Weighted clusters for the spin-1/2 J–Q model on a bond-depleted simple cubic lattice, J = (1, 1, 1, 1), Q = 5

Spins 1/2 sit on an infinite simple cubic lattice with 1/9 of its bonds removed. Its 3D cell has six sites (A1, A2, B1, B2, C1, C2), and B1(−1,0,0) is B1 shifted by (−1,0,0) cells. Each cell's 16 bonds form four symmetry classes:
class 1, J₁ = 1: A1–B1, A1–B1(−1,0,0), A1–B1(0,1,0), A1–B1(−1,1,0), A2–B2, A2–B2(1,0,0), A2–B2(0,−1,0), A2–B2(1,−1,0) (making sheets)
class 2, J₂ = 1: C1–C2, C1–C2(−1,0,0), C1–C2(0,1,0), C1–C2(−1,1,0) (making sheets)
class 3, J₃ = 1: A1–B2, A2–B1 (making dimers)
class 4, J₄ = 1: A1–C1, A2–C2(0,0,1) (making dimers)
H = Σ J Sᵢ·Sⱼ − Q Σ R counts each bond once, with Q = 5 and ħ = 1. Each cell has a term R on the rings C1–C2(−1,1,0)–C1(0,1,0)–C2(0,1,0) and C1–C2–C1(1,0,0)–C2(0,1,0). On a ring 1–2–3–4, R = Π₁₂Π₃₄ + Π₁₄Π₂₃, with the singlet projector Πᵢⱼ = 1/4 − Sᵢ·Sⱼ. Bound the ground-state energy per site, e.

Bounds are rounded outwards (lower ones down, upper ones up). Unless stated otherwise, gaps and percentages come from the printed numbers.

Let c₁, c₂, c₃, c₄ be the means of ⟨S·S⟩ over each class and r that of ⟨R⟩ over the rings. Then e = (4/3)c₁ + (2/3)c₂ + (1/3)c₃ + (1/3)c₄ − (5/3)r. One bond has S·S = −3/4, 1/4 at total spin 0, 1, with levels −0.75, 0.25. R lies between 0 and 3/2. Term by term, e ≥ −(8/3) × 0.75 − (1/3) × 7.5 = −4.5000.

Any state bounds e from above. These repeat a unit along the given cell vectors, perhaps with commuting or disjoint gates on top, so that interval arithmetic can evaluate them on the infinite lattice.
optimized unit | repeated by | e ≤
twelve unentangled spins | (1,0,0) (0,1,0) (0,0,2) | −1.5 + 10⁻⁶
one 16-site and one 8-site cluster | (1,1,0) (1,−1,1) (1,−1,−1) | −1.9537
one 16-site and one 8-site cluster joined by six 4-site gates | (1,1,0) (1,−1,1) (1,−1,−1) | −2.0269

For Anderson's cluster bound, spread one cell's total couplings, 8 for c₁, 4 for c₂, 2 for c₃, 2 for c₄ and −10 for r, over the matching terms in a cluster, to make an operator W. Averaged over its symmetry copies, ⟨W⟩ = 6e in the ground state, so e ≥ λ/6 for its lowest eigenvalue λ. The weights can be tuned, and other terms added with weights that cancel over equivalent places, since neither changes that average. These are five of 32 clusters tried with tuned weights, each the best trade-off of bound and simplicity in its size range, except III, picked as a weaker contrast:
I, a class-1 square with four of its 14 neighbours and two further sites: A1, B1, A1(1,0,0), B1(0,1,0), B2, B2(1,0,0), C1, C1(1,0,0), C2, C2(0,1,0)
II, a hexagon with six of its 18 neighbours: A1, B1, A1(1,0,0), C1(1,0,0), C2, C1, C2(0,1,0), A1(0,−1,0), A1(1,−1,0), C1(0,−1,0), C1(1,−1,0), A2
III, a class-1 square with six of its 14 neighbours and two further sites: A1, B1, A1(1,0,0), B1(0,1,0), A2, A2(0,1,0), B2, B2(1,0,0), C1, C1(1,0,0), C2, C2(0,1,0)
IV, a hexagon with seven of its 18 neighbours: A1, B1, A1(1,0,0), C1(1,0,0), C2(0,1,0), C1, B1(0,1,0), C2, A2, C1(0,1,0), C1(1,1,0), C2(1,1,0), C2(−1,1,0)
V, B1 with its five neighbours and ten further sites: B1, A2, A1, A1(1,0,0), A1(0,−1,0), A1(1,−1,0), C1, C1(1,0,0), C1(0,−1,0), C1(1,−1,0), C2, A2(0,0,−1), C2(1,0,0), C2(−1,0,0), C2(0,1,0), C2(0,−1,0)

The table has certified lower bounds on e, with the number of free weights in brackets. The gap is from a row's best bound to the best trial state's energy, relative to 1.8186, that state's depth below the infinite-temperature energy −5/24.
cluster | sites | bonds by class | equal weights | tuned weights | added pair terms | added four-site terms | gap | seconds
I | 10 | 4+4+2+2 | −3.5407 | none free | −3.5371 (2) | none free | 83% | 0.3
II | 12 | 4+6+1+4 | −3.3860 | −2.5660 (4) | −2.4954 (18) | not run | 26% | 0.8
III | 12 | 8+4+4+2 | −3.5377 | −3.5375 (2) | −3.5371 (6) | −3.5371 (34) | 83% | 0.9
IV | 13 | 4+10+1+2 | −2.9502 | −2.5408 (6) | −2.4920 (21) | not run | 26% | 2
V | 16 | 4+12+1+5 | −2.5463 | −2.3749 (2) | −2.3221 (7) | not run | 16% | 25
On V, tuned weights close 33% of the gap from −2.5463 and added pair terms 10%.

Number the sites of V from 1 to 16. Each row's terms share its weight evenly.
for | terms | equal weight | mean in a ground state of that W | tuned weight
c₁ | 1–3, 1–4, 1–5, 1–6 | 8 | −0.349 | 8
c₂ | 7–11, 8–11, 9–11, 10–11 | 4/3 | −0.328 | 17.1
c₂ | 7–14, 7–15, 8–13, 8–15, 9–14, 9–16, 10–13, 10–16 | 8/3 | −0.408 | −13.1
c₃ | 1–2 | 2 | −0.352 | 2
c₄ | 3–7, 4–8, 5–9, 6–10 | 1.6 | −0.099 | 0.1
c₄ | 11–12 | 0.4 | −0.082 | 1.9
r | 7–11–8–15, 9–14–7–11, 9–16–10–11, 10–11–8–13 | −10 | 1.006 | −10
Equal weights let c₂ be −0.408 on 7–14 but −0.328 on the equivalent 7–11. Tuning gives these two terms the weights −1.6 and 4.3, and both means become −0.353 in a mixture of the tuned W's lowest states. For total Sᶻ = 0, 1, 2, 3, 4, W's lowest levels are −14.2497, −14.2497, −14.2497, −14.2207, −14.1926, and no other sector goes below the least of them. With these rounded weights, interval Cholesky factorization proves W ≥ −14.2498, so e ≥ −2.3750. The table's −2.3749 comes from a separate certificate, with the weights tuned to seven decimals.

That optimum still tells apart operators that the lattice makes equivalent. Added terms equalize the sets (a) and (b) in turn, each the best of up to four tried, using three of the five further free weights.
set | added terms | mean just before its turn | weight
(a) | S·S on 7–8, 7–9, 8–10, 9–10 | 0.222 | 4.71
(a) | S·S on 11–13, 11–14, 11–15, 11–16 | 0.184 | −4.71
(b) | S·S on 3–11, 4–11, 5–11, 6–11 | 0.107 | −2.05
(b) | S·S on 3–14, 3–15, 4–13, 4–15, 5–14, 5–16, 6–13, 6–16 | 0.177 | 0.36
(b) | S·S on 7–12, 8–12, 9–12, 10–12 | 0.199 | 1.69
The seven earlier weights are now 8, 18.84, −14.84, 2, −0.66, 2.66, −10. With this rounding, W ≥ −13.9342, so e ≥ −2.3224, a gain of 0.0526. With unrounded weights, the two steps bring 57% and 43% of the gain. The table's −2.3221 comes from a separate certificate, with all seven free weights tuned to seven decimals.

The best lower bound is the table's entry for V with added pair terms, whose certificate isn't printed. So −2.3221 ≤ e ≤ −2.0269, which is 0.5269 to 0.8221 below the unentangled state's −1.5.
uncertified mean | optimum of cluster V | best trial state | difference × coefficient in e
c₁ | −0.3489 | −0.3099 | 0.0520
c₂ | −0.3374 | −0.3181 | 0.0129
c₃ | −0.3513 | −0.3083 | 0.0143
c₄ | −0.1201 | −0.0231 | 0.0323
r | 0.8849 | 0.7747 | 0.1837
The last column adds up to 0.2952, which is cluster V's gap.

Retuning cluster IV, without added terms, at other values of Q gives these bounds, beside some of its uncertified means:
Q | e ≥ | r
2 | −1.6238 | 0.91
3 | −1.9284 | 0.92
4 | −2.2342 | 0.92
6 | −2.8478 | 0.92
7 | −3.1551 | 0.92
9 | −3.7703 | 0.92
Used as a trial state at another Q, the original ground state has energy e + (−(1/3)r)(Q − 5), which can't be below that row's bound. Since e ≤ −2.0269, Q = 9 gives r ≤ (−3.7703 + 2.0269)/(−4/3) ≤ 1.308 and Q = 2 gives r ≥ (−1.6238 + 2.0269)/1 ≥ 0.403.